Barta's bound for the Heisenberg model on a 19-site fragment of the honeycomb lattice

For 19 spins 1/2, H = Σ Sᵢ·Sⱼ over 23 bonds: 1–2, 1–4, 2–5, 3–4, 3–6, 4–7, 5–8, 6–9, 7–8, 7–10, 8–11, 9–10, 9–12, 10–13, 11–14, 12–15, 13–14, 13–16, 14–17, 15–16, 16–18, 17–19, 18–19. Bound the lowest energy E with total Sᶻ = 1/2, and the step from E to the lowest energy with Sᶻ = 3/2.

Bounds are rounded outwards (lower ones down, upper ones up) unless marked “about”. Errors and the step's range come from the printed bounds.

Rotating the sublattice {2,4,6,8,10,12,14,16,19} by π about z (Marshall) makes every exchange element −1/2, so E ≥ min Hψ/ψ for any ψ > 0 on the 92,378 configurations with 9 spins down. By Lieb–Mattis the ground state has spin (10 − 9)/2 = 1/2, so E is its energy. If a counts antiparallel bonds, ψ = 1 has Hψ/ψ = 5.75 − a. As a is at most 23 and averages 23×2×9×10/(19×18) = 230/19, −17.25 ≤ E ≤ −6.355.

Take ψ = tᵃ with t = 1.38. Exchanging an antiparallel bond's spins adds −½t^(the change in a) to the diagonal energy. The worst configuration at each a:
a | configurations | down spins of the worst | Hψ/ψ
23 | 1 | {2,4,6,8,10,12,14,16,19} | −5.75 − ½(6t⁻² + 10t⁻³ + 7t⁻⁴) ≥ −10.193
21 | 15 | {2,3,4,8,10,12,14,16,19} | −4.75 − ½(t² + 2t⁻¹ + 7t⁻² + 6t⁻³ + 5t⁻⁴) ≥ −10.096
20 | 48 | {2,4,6,8,10,11,12,16,19} | −4.25 − ½(t³ + 1 + t⁻¹ + 8t⁻² + 6t⁻³ + 3t⁻⁴) ≥ −10.082
19 | 187 | {2,4,6,7,8,12,14,16,19} | −3.75 − ½(t⁴ + 6t⁻¹ + 8t⁻² + 4t⁻³) ≥ −10.599
18 | 645 | {1,3,5,9,10,11,15,17,18} | −3.25 − ½(2t² + 10t⁻¹ + 6t⁻²) ≥ −10.353
17 | 1746 | {2,3,7,9,10,11,15,17,18} | −2.75 − ½(t⁴ + 4 + 8t⁻¹ + 4t⁻²) ≥ −10.513
16 | 4071 | {2,4,7,9,10,11,15,17,18} | −2.25 − ½(t⁴ + t² + 2t + 1 + 7t⁻¹ + 4t⁻²) ≥ −10.483
15 | 7539 | {2,4,6,7,8,14,15,16,17} | −1.75 − ½(t⁴ + 2t² + 2t + 2 + 5t⁻¹ + 3t⁻²) ≥ −10.448
14 | 11,442 | {2,6…10,15,17,18} | −1.25 − ½(2t⁴ + t² + 3t + 1 + 3t⁻¹ + 4t⁻²) ≥ −10.537
13 | 14,340 | {2,3,4,7,10,12,13,14,19} | −0.75 − ½(2t⁴ + 2t² + 2t + 3 + 2t⁻¹ + 2t⁻²) ≥ −10.411
12 | 15,385 | {1,3,4,5,12,13,14,16,17} | −0.25 − ½(2t⁴ + t³ + 2t² + 3t + 1 + t⁻¹ + 2t⁻²) ≥ −10.553
11 | 13,733 | {2,3,4,7,10,13,15,16,19} | 0.25 − ½(3t⁴ + 2t² + 2t + 2 + 2t⁻²) ≥ −10.000
10 | 10,686 | {1,2,6,9,10,11,13,14,19} | 0.75 − ½(2t⁴ + 3t³ + 2t² + t + 1 + t⁻²) ≥ −10.176
9 | 7082 | {2,3,5,6,13…17} | 1.25 − ½(t⁴ + 5t³ + 3t²) ≥ −9.991
8 | 3525 | {1,3,4,6,11,13,14,15,16} | 1.75 − ½(2t⁴ + 4t³ + 2t²) ≥ −9.038
7 | 1360 | {1,2,4,7,10,13,14,17,19} | 2.25 − ½(3t⁴ + 2t³ + 2t²) ≥ −7.723
6 | 445 | {1,2,5,9,10,12,13,15,16} | 2.75 − ½(2t⁴ + 4t³) ≥ −6.133
5 | 107 | {2,5,7,8,10,11,13,14,17} | 3.25 − ½(3t⁴ + 2t²) ≥ −4.095
4 | 19 | {1…6,9,12,15} | 3.75 − ½(2t⁴ + 2t³) ≥ −2.505
3 | 2 | {1…8,11} | 4.25 − ½(t⁴ + 2t³) ≥ −0.192
So E ≥ −10.599. Raising t worsens the row a = 12, and lowering it a = 19. Numerically, those values of a hold 0.87% and 12% of the true state's weight.

For comparison, H is the sum of the stars of 2 and 3 bonds around {2,4,6,8,10,12,14,16,19}, with the minima −(2 + 2)/4 and −(3 + 2)/4, so E ≥ −4×1 − 5×1.25 = −10.25.

The eigenvector certifies −9.26243 ≤ E ≤ −9.26242. Barta's and Rayleigh's bounds, each optimized, with parameters counted after symmetry and errors relative to that upper end:
  tᵃ (1 parameter, 0.2 s): −10.597 (14%) and −8.844 (4.5%)
  a factor per bond and site (22 parameters, 0.6 s): −10.098 (9.0%) and −8.946 (3.4%)
  + pairs at distance 2 (41 parameters, 1 s): −9.960 (7.5%) and −9.086 (1.9%)
  + all pairs (90 parameters, 11 s): −9.676 (4.5%) and −9.190 (0.78%)
Rayleigh's best t is about 1.560, and at its unrounded value Barta's bound is about −14.8.

With 8 spins down, such functions give [−9.236, −8.718]. So by them alone the step lies between −9.236 + 9.19 = −0.046 and −8.718 + 9.676 = 0.958, which doesn't even show its sign. That sector's eigenvector certifies [−8.76133, −8.76132], and the two eigenvectors narrow the difference to [0.50109, 0.50111].